Two-electron density-matrix bounds for H₂PAl with Al–P at 2.9 Å, (6e, 6o)

The model geometry is Cs, with these bond lengths in Å: Al–P 2.42; each P–H 1.44. Angles: H1–P–H2 93°, H1–P–Al 87°. From there Al–P is set to 2.9 Å, the pieces moving rigidly. H is the Coulomb Hamiltonian of 6 electrons in the 6 natural orbitals of a ¹A′ CASSCF/cc-pVDZ solution, with 12 inner orbitals (9 a′, 3 a″) kept full. This finite model is defined by its integrals in double precision, and its lower bounds say nothing about the continuum.

Orbitals (Cs labels; main atomic weights):
1 (a′): on P; P 3p 45%, P 3s 44%
2 (a′): σ(Al–P); P 3p 63%, Al 3s 18%
3 (a′): on Al; Al 3s 75%, Al 3p 17%
4 (a′), 5 (a″): Al 3p
6 (a′): σ*(Al–P); Al 3p 57%, P 3p 26%, non-valence 12%

The determinant Φ with occupations |222000⟩ lies at −583.7827 hartree. E is H's lowest singlet eigenvalue, in millihartree (mEh) from there, and −E will be called the correlation energy. How closely does each positivity condition bound E, and what does it forbid?

Energy bounds are rounded outwards (lower ones down, upper ones up). The gaps and percentages that follow come from the printed numbers, and are rounded down where marked ≥.

⟨H⟩ is linear in the one- and two-electron density matrices (the moments), so its minimum under conditions that every state obeys is a lower bound, here certified in interval arithmetic. The minimizing moments are called the optimum. With annihilators a, occupations n = a†a and their total N, ⟨B†B⟩ ≥ 0 for any linear combination B of monomials aa (D), a†a† (Q) or a†a (G). For aaa (T1) or a†aa (T2), the three-electron terms cancel in ⟨B†B + BB†⟩ ≥ 0. The moments are spin-invariant, and obey the sum rules ⟨X(N − 6)⟩ = ⟨XS_z⟩ = 0 for X = 1 or a†a. So the 6 electrons form 6 singlet and 9 triplet pairs, as do the 6 holes. The 237 distinct moments fill blocks of these sizes.
operators | A′ | A″
D, Q, spin 0 | 16 | 5
D, Q, spin 1 | 10 | 5
G, spin 0 | 26 | 10
G, spin 1 | 26 | 10
T1, spin 1/2 | 45 | 25
T1, spin 3/2 | 10 | 10
T2, spin 1/2 | 140 | 76
T2, spin 3/2 | 55 | 35

H couples Φ by V = 79 mEh to a function with occupations |220020⟩ that lies Δ = 398 above it, so those two alone reach about Δ/2 − √(V² + Δ²/4) = −15. Full CI (100 ¹A′ functions) gives a state Ψ with the leading weights |222000⟩ 0.918, |220020⟩ 0.027, |220200⟩ 0.019, |202002⟩ 0.0092, |202101⟩ 0.0068, |220101⟩ 0.0047 and occupations 1.997, 1.955, 1.882, 0.060, 0.057, 0.049. Ψ proves E ≤ −45.4583 and is numerically exact, so a lower bound's gap to that is its own slack. Among cheaper upper bounds, CISD (34 functions) gives −43.77, CISDT (66 functions) gives −43.98 and CISDTQ (93 functions) gives −45.4556.

In the ladder, Pauli caps each spin orbital at one electron. An eigenvalue is the least value of a condition's mean square over B with coefficients of norm 1, and the last column has those below −10⁻⁵ of the next two conditions, at each optimum.
conditions | E ≥ | gap | gap over −E | seconds | eigenvalues
D | −1546 | 1500.5417 | 3301% | 0.02 | Q −2.0, G −6.0
D+Pauli | −1171 | 1125.5417 | 2476% | 0.02 | Q −1.0, G −3.6
DQ | −78.4 | 32.9417 | 72% | 0.03 | G −0.24, T1 −0.13
DG | −51.87 | 6.4117 | 14% | 0.04 | Q −0.031, T1 −0.029
DQG | −47.99 | 2.5317 | 5.6% | 0.05 | T1 −0.0054, T2 −0.011
DQG+T1 | −46.117 | 0.6587 | 1.4% | 0.1 | T2 −0.0023
DQG+T2 | −45.4708 | 0.0125 | 0.027% | 0.5 | –
DQG+T1+T2 | −45.4708 | 0.0125 | 0.027% | 0.5 | –

D alone lets orbital 1 [on P] hold 2.85 electrons, and Pauli closes 25% of the D gap.

The D+Pauli optimum violates Q, for example on orbital 1 [on P]. For B = a†₁↑a†₁↓, B†B = (1−n₁↑)(1−n₁↓) = 1 − n₁↑ − n₁↓ + n₁↑n₁↓ has the mean 0.001 in Ψ, but −0.887 in that optimum. In all, Q closes 97% of the D+Pauli gap. Imposing this inequality alone gives E ≥ −1019, or 14% of the gain from Q.

The DQ optimum violates G, for example on orbital 3 [on Al]. For B = a†₃↑a₃↓, B†B = (1−n₃↑)n₃↓ = n₃↓ − n₃↑n₃↓ has the mean 0.003 in Ψ, but −0.029 in that optimum. In all, G closes 92% of the DQ gap. Imposing this inequality alone gives E ≥ −77.0, or 4.6% of the gain from G.

The DG optimum violates Q, for example on orbitals 1 [on P], 2 [σ(Al–P)] and 6 [σ*(Al–P)]. Take B₁ = a†₆↑a†₆↓, B₂ = a†₂↑a†₂↓ and B₃ = a†₁↑a†₁↓.
rounded mean of | Ψ | DG
B₁†B₁ = (1−n₆↑)(1−n₆↓) = 1 − n₆↑ − n₆↓ + n₆↑n₆↓ | 0.967 | 0.962
B₂†B₂ = (1−n₂↑)(1−n₂↓) = 1 − n₂↑ − n₂↓ + n₂↑n₂↓ | 0.019 | 0.024
B₃†B₃ = (1−n₁↑)(1−n₁↓) = 1 − n₁↑ − n₁↓ + n₁↑n₁↓ | 0.001 | 0.002
B₁†B₂ = a₆↓a₆↑a†₂↑a†₂↓ = a†₂↑a†₂↓a₆↓a₆↑ | −0.098 | −0.111
B₁†B₃ = a₆↓a₆↑a†₁↑a†₁↓ = a†₁↑a†₁↓a₆↓a₆↑ | −0.029 | −0.072
B₂†B₃ = a₂↓a₂↑a†₁↑a†₁↓ = a†₁↑a†₁↓a₂↓a₂↑ | 0.004 | −0.008
For B = B₁ + 3B₂ + 4B₃, the last column gives ⟨B†B⟩ = 0.962 + 9×0.024 + 16×0.002 − 6×0.111 − 8×0.072 − 24×0.008 = −0.224, against 0.430 in Ψ. In all, Q closes 61% of the DG gap. Imposing this 3×3 block alone gives E ≥ −51.08, or 20% of the gain from Q. All of Q on these 3 orbitals gives E ≥ −50.95, or 24% of that gain.

The DQG optimum violates T1, for example on orbitals 2 [σ(Al–P)], 3 [on Al], 4, 5 [Al 3p] and 6 [σ*(Al–P)]. Take B₁ = a₆↑a₅↓a₃↑, B₂ = a₅↓a₄↑a₃↑ and B₃ = a₆↑a₅↓a₂↑ (braces are anticommutators).
rounded mean of | Ψ | DQG
{B₁†, B₁} = n₃↑n₅↓n₆↑ + (1−n₃↑)(1−n₅↓)(1−n₆↑) = 1 − n₃↑ − n₅↓ − n₆↑ + n₃↑n₅↓ + n₃↑n₆↑ + n₅↓n₆↑ | 0.0222 | 0.0233
{B₂†, B₂} = n₃↑n₄↑n₅↓ + (1−n₃↑)(1−n₄↑)(1−n₅↓) | 0.0082 | 0.0071
{B₃†, B₃} = n₂↑n₅↓n₆↑ + (1−n₂↑)(1−n₅↓)(1−n₆↑) | 0.0063 | 0.0052
{B₁†, B₂} = −[n₃↑n₅↓ − (1−n₃↑)(1−n₅↓)]a†₆↑a₄↑ = (1 − n₃↑ − n₅↓)a†₆↑a₄↑ | −0.0093 | −0.0098
{B₁†, B₃} = [n₅↓n₆↑ − (1−n₅↓)(1−n₆↑)]a†₃↑a₂↑ = −(1 − n₅↓ − n₆↑)a†₃↑a₂↑ | 0.0007 | −0.0007
{B₂†, B₃} = −[n₅↓ + (1−n₅↓)]a†₃↑a†₄↑a₆↑a₂↑ = −a†₃↑a†₄↑a₆↑a₂↑ | −0.0050 | −0.0046
For B = B₁ + 2B₂ + 2B₃, the last column gives ⟨B†B + BB†⟩ = 0.0233 + 4×0.0071 + 4×0.0052 − 4×0.0098 − 4×0.0007 − 8×0.0046 = −0.0063, against 0.0058 in Ψ. In all, T1 closes 74% of the DQG gap. Imposing this 3×3 block alone gains next to nothing. All of T1 on these 5 orbitals gives E ≥ −46.711, or 68% of the gain from T1.

The DQG optimum violates T2, for example on orbitals 2 [σ(Al–P)], 3 [on Al], 4 [Al 3p] and 6 [σ*(Al–P)]. Take B₁ = a†₆↓a₃↑a₂↑, B₂ = a†₃↓a₄↑a₂↑ and B₃ = a†₃↓a₆↑a₂↑.
rounded mean of | Ψ | DQG
{B₁†, B₁} = n₂↑n₃↑(1−n₆↓) + (1−n₂↑)(1−n₃↑)n₆↓ = n₆↓ + n₂↑n₃↑ − n₂↑n₆↓ − n₃↑n₆↓ | 0.9195 | 0.9261
{B₂†, B₂} = n₂↑(1−n₃↓)n₄↑ + (1−n₂↑)n₃↓(1−n₄↑) | 0.0343 | 0.0330
{B₃†, B₃} = n₂↑(1−n₃↓)n₆↑ + (1−n₂↑)n₃↓(1−n₆↑) | 0.0119 | 0.0101
{B₁†, B₂} = −[n₂↑ + (1−n₂↑)]a†₃↑a†₃↓a₆↓a₄↑ = −a†₃↑a†₃↓a₆↓a₄↑ | −0.0480 | −0.0401
{B₁†, B₃} = −[n₂↑ + (1−n₂↑)]a†₃↑a†₃↓a₆↓a₆↑ = −a†₃↑a†₃↓a₆↓a₆↑ | 0.0633 | 0.0787
{B₂†, B₃} = [n₂↑(1−n₃↓) − (1−n₂↑)n₃↓]a†₄↑a₆↑ = (n₂↑ − n₃↓)a†₄↑a₆↑ | −0.0180 | −0.0162
For B = B₁ − 4B₂ − 11B₃, the last column gives ⟨B†B + BB†⟩ = 0.9261 + 16×0.0330 + 121×0.0101 + 8×0.0401 − 22×0.0787 − 88×0.0162 = −0.1600, against 0.3156 in Ψ. In all, T2 closes 99.5% of the DQG gap. Imposing this 3×3 block alone gives E ≥ −47.95, or 1.6% of the gain from T2. All of T2 on these 4 orbitals gives E ≥ −47.075, or 36% of that gain.

The DQG+T1 optimum violates T2, for example on orbitals 2 [σ(Al–P)] and 3 [on Al]. Take B₁ = a†₂↓a₃↑a₂↑ and B₂ = a†₃↓a₃↑a₂↑.
rounded mean of | Ψ | DQG+T1
{B₁†, B₁} = n₂↑(1−n₂↓)n₃↑ + (1−n₂↑)n₂↓(1−n₃↑) = n₂↓ − n₂↑n₂↓ + n₂↑n₃↑ − n₂↓n₃↑ | 0.00036 | 0.00080
{B₂†, B₂} = n₂↑n₃↑(1−n₃↓) + (1−n₂↑)(1−n₃↑)n₃↓ | 0.00026 | 0.00045
{B₁†, B₂} = −[n₂↑n₃↑ − (1−n₂↑)(1−n₃↑)]a†₃↓a₂↓ = (1 − n₂↑ − n₃↑)a†₃↓a₂↓ | −0.00014 | −0.00084
In the last column the cross term's size exceeds the Cauchy–Schwarz limit √(0.00080×0.00045) = 0.00060. For B = B₁ + B₂, ⟨B†B + BB†⟩ = 0.00080 + 0.00045 − 2×0.00084 = −0.00043, against 0.00034 in Ψ. In all, T2 closes 98% of the DQG+T1 gap. Imposing this 2×2 block alone gives E ≥ −46.105, or 1.9% of the gain from T2. All of T2 on these 2 orbitals gives E ≥ −46.105, or 1.9% of that gain.

The optima's moments, here and above, are uncertified. In this selection, n with no arrow counts both spins, and S is an orbital's spin.
rounded mean of | Ψ | DQG+T1+T2 | DQG+T1 | DQG | DQ
n₁ | 1.997 | 1.997 | 1.995 | 1.995 | 1.871
n₂ | 1.955 | 1.955 | 1.953 | 1.948 | 1.858
n₃ | 1.882 | 1.881 | 1.879 | 1.869 | 1.818
n₄ | 0.060 | 0.060 | 0.063 | 0.068 | 0.172
n₅ | 0.057 | 0.057 | 0.060 | 0.067 | 0.155
n₆ | 0.049 | 0.050 | 0.050 | 0.053 | 0.127
a†₅↑a†₅↓a₃↓a₃↑ | −0.161 | −0.161 | −0.162 | −0.171 | −0.225
a†₄↑a†₄↓a₃↓a₃↑ | −0.135 | −0.135 | −0.137 | −0.148 | −0.202
a†₆↑a†₆↓a₂↓a₂↑ | −0.098 | −0.099 | −0.099 | −0.105 | −0.169
S₄·S₆ | −0.011 | −0.011 | −0.011 | −0.010 | 0.021
S₂·S₃ | −0.004 | −0.004 | −0.004 | −0.003 | 0.017

So −45.4708 ≤ E ≤ −45.4583. CISD provably holds at least 43.77/47.99 ≥ 91.2% of the correlation energy by DQG, and 43.77/45.4708 ≥ 96.2% by DQG+T1+T2.